Stark shift of 1,3-thiasiletane at 15 kV/cm

Treat 1,3-thiasiletane (SMILES C1[SiH2]CS1), in one puckered conformation, as a rigid rotor with principal axes a, b and c, ignoring nuclear spin and any torsion or inversion (whose tunnelling can average away a component of a real dipole). Its calculated dipole (B3LYP/def2-SVPD) is 1.46 D along the a axis and 0.35 D along the c axis. With no angular momentum about the field, a state is a function of the field's direction n = (x, y, z) in the frame (a, b, c). In GHz, with its rounded rotational constants, a coupling of 0.5034 per D·kV/cm and L = −i n×∇ on the unit sphere,

H = 7.92 L_x² + 4.1 L_y² + 2.93 L_z² − 11x − 2.6z.

Bound its lowest eigenvalue E, and how well 15 kV/cm orients the dipole. All claims are about this model, not about experiment.

Bounds, including derived ones and any figure marked "at least", are rounded outwards (lower ones down, upper ones up), and the field term's minimum is rounded down. Gaps and percentages come from the printed bounds.

The field term alone gives E ≥ −11.3031. To use the kinetic energy, take Barta's bound E ≥ min Hψ/ψ with ψ = exp(k·n). The linear part of this local energy is (7.03k_x − 11)x + (12.02k_z − 2.6)z, when k_y = 0, and the rest is −7.92(n×k)_x² − 4.1(n×k)_y² − 2.93(n×k)_z². Cancelling the linear part, with k ≈ (1.56, 0, 0.216), proves E ≥ −10.24. The better choice k = (0.92, 0, 0.153) has

Hψ/ψ ≈ −4.5324x − 0.7609z − 0.096x² + 1.1542xz − 2.6654y² − 3.4702z².

Add 3.571(x² + y² + z² − 1), which is zero, and complete the squares:

3.475(x + 0.1661z − 0.6521)² + 0.9056y² + 0.004915(z − 0.8361)² − 5.0523.

Done in exact fractions, this gives E ≥ −5.053.

From above, k = (1.14, 0, 0.18) has |⟨n⟩| = coth 2|k| − 1/(2|k|) = 0.586743, with |k| = 1.15412, and energy (0.586743/1.15412)(3.515·1.14² + 6.01·0.18² − 11·1.14 − 2.6·0.18). Hence E ≤ −4.191.

For a convergent ladder, keep the spherical harmonics up to J, and within the rest replace the field term by its minimum, about −11.3031. That lowers H and leaves only shell J + 1 coupled; higher shells lie above 2.93(J + 2)(J + 3) − 11.3031. At J = 0 the coupled levels solve E = −11²/[3(−4.27 − E)] − 2.6²/[3(0.72 − E)], the rest of shell 1 lies at −0.45, and the bound is the least of all these.

J | lower | Ritz (upper) | gap/|E| | time
0 | −9.0 | 0 | 213% | 8 ms
1 | −4.53 | −3.84 | 16% | 6 ms
2 | −4.231 | −4.216 | 0.35% | 7 ms
3 | −4.22705 | −4.22691 | 0.0033% | 6 ms
4 | −4.2270251 | −4.2270245 | 1.4×10⁻⁵% | 9 ms
5 | −4.2270250 | −4.2270249 | 2.4×10⁻⁶% | 8 ms

So the exponentials miss E by 20% from below and 0.85% from above, and the ladder passes them at J = 1 and J = 2. Second-order perturbation theory, −(11²/7.03 + 2.6²/12.02)/3 = −5.92, is too low by at least 1.6. Harmonic libration about the field, with quanta 8.497 and 9.627, gives half their sum less 11.3031, or −2.241, too high by at least 1.9. Taken alone, the dipole along a gives [−4.1086, −4.1085] and the dipole along c gives [−0.18542, −0.18541]; their sum is too low by at least 0.066.

E is concave in the field, and its slope against the relative field is −√(11² + 2.6²)⟨cos⟩, for the angle between dipole and field. At 14.85 and 15.15 kV/cm it is at least −4.1605 and −4.29381, against at most −4.22702 midway. So (−4.1605 + 4.22702)/0.01 ≤ √(11² + 2.6²)⟨cos⟩ ≤ (−4.22702 + 4.29381)/0.01, and for 1,3-thiasiletane ⟨cos⟩ lies in [0.5885, 0.5910]. The last Ritz state has ⟨n⟩ = (0.584, 0, 0.091), uncertified, for a dipole along (0.973, 0, 0.23). The next eigenvalue of this H, 7.03 above E without a field, lies in [8.437803, 8.437804] by the last row's matrices, which is 12.6648 to 12.6649 above it.

Gaps and ratios use the printed bounds unless stated. Intermediate decimals and uncertified values are each rounded from full precision. The comparisons with E use the table's best bounds, which are tighter than the worked exponentials'.